Five impenetrable particles of unequal masses

Point particles of masses 4, 3, 3, 6 and 6 keep that order in a hard box of length 1. H = −Σ(1/mᵢ)∂ᵢ², and ψ vanishes at every contact, so this is a billiard in a 5-simplex. Bound its ground energy E, in units of π².

Bounds are rounded outwards (lower ones down, upper ones up). Percentages come from the printed bounds.

Equal masses m are free fermions with E = 55/m, and adding mass lowers E, so 55/6 ≤ E ≤ 55/3.

Let s₀, …, s₅ be the gaps. Their product φ is positive, and its local energy Hφ/φ, whose minimum is a lower bound (Barta), is 1/(2s₀s₁) + 2/(3s₁s₂) + 2/(3s₂s₃) + 1/(3s₃s₄) + 1/(3s₄s₅). Apply AM–GM with the weights (8, 6, 7, 4, 7)/32. The resulting monomial is least at s = (8, 14, 13, 11, 11, 7)/64, so π²E ≥ 8×32³/(7⁷·8⁸·11²²·13¹³·14¹⁴·18⁶·21⁷·24⁴·32⁸·42⁷)^(1/32), or E ≥ 8.225.

Dropping the kinetic energy of every (k + 1)-th particle turns it into a wall that may stand anywhere. A block between walls costs e/length², and by Hölder the blocks together cost at least (Σ∛e)³. Unequal blocks are triangles and tetrahedra, certified by finite elements. Their e and all cube roots are rounded down.

k | frozen particles | blocks' masses and e | cost
1 | 1, 3, 5 | (3) 1/3; (6) 1/6 | (0.693 + 0.550)³ ≥ 1.920
1 | 2, 4 | (4) 1/4; (3) 1/3; (6) 1/6 | (0.629 + 0.693 + 0.550)³ ≥ 6.560
2 | 1, 4 | (3, 3) 5/3; (6) 1/6 | (1.185 + 0.550)³ ≥ 5.222
2 | 2, 5 | (4) 1/4; (3, 6) 1.214 | (0.629 + 1.066)³ ≥ 4.869
2 | 3 | (4, 3) 1.450; (6, 6) 5/6 | (1.131 + 0.941)³ ≥ 8.895
3 | 1, 5 | (3, 3, 6) 3.752 | (1.553)³ ≥ 3.745
3 | 2 | (4) 1/4; (3, 6, 6) 3.054 | (0.629 + 1.450)³ ≥ 8.985
3 | 3 | (4, 3) 1.450; (6, 6) 5/6 | (1.131 + 0.941)³ ≥ 8.895
3 | 4 | (4, 3, 3) 4.237; (6) 1/6 | (1.618 + 0.550)³ ≥ 10.19

Each particle moves in k of its k + 1 rows, so E ≥ 1.920 + 6.560 ≥ 8.480, E ≥ (5.222 + 4.869 + 8.895)/2 ≥ 9.493 and E ≥ (3.745 + 8.985 + 8.895 + 10.19)/3 ≥ 10.60. From above, try Πsᵃ, with a power a for each gap.

gap | adjacent Σ1/m | a | Σ(1/m)/(2a − 1) | mean s
s₀ | 1/4 | 5/4 | 1/6 | 3.5/22 = 0.159
s₁ | 1/4 + 1/3 = 7/12 | 3/2 | 7/24 | 4/22 = 0.182
s₂ | 1/3 + 1/3 = 2/3 | 3/2 | 1/3 | 4/22 = 0.182
s₃ | 1/3 + 1/6 = 1/2 | 3/2 | 1/4 | 4/22 = 0.182
s₄ | 1/6 + 1/6 = 1/3 | 5/4 | 2/9 | 3.5/22 = 0.159
s₅ | 1/6 | 1 | 1/6 | 3/22 = 0.136

With Σ(2a + 1) = 22 and the fourth column's sum, Dirichlet's integral gives π²E ≤ 21×20×(103/72)/4. A polynomial factor improves on it:

degree | terms | E ≤ | excess over 10.60 | time
0 | 1 | 15.22 | 44% | 5 ms
1 | 6 | 15.01 | 42% | 6 ms
2 | 21 | 13.99 | 32% | 7 ms
3 | 56 | 13.71 | 29% | 10 ms

So 10.60 ≤ E ≤ 13.71, where the lower bound is that of k = 3. The last trial state has the mean gaps (0.144, 0.191, 0.200, 0.183, 0.157, 0.125).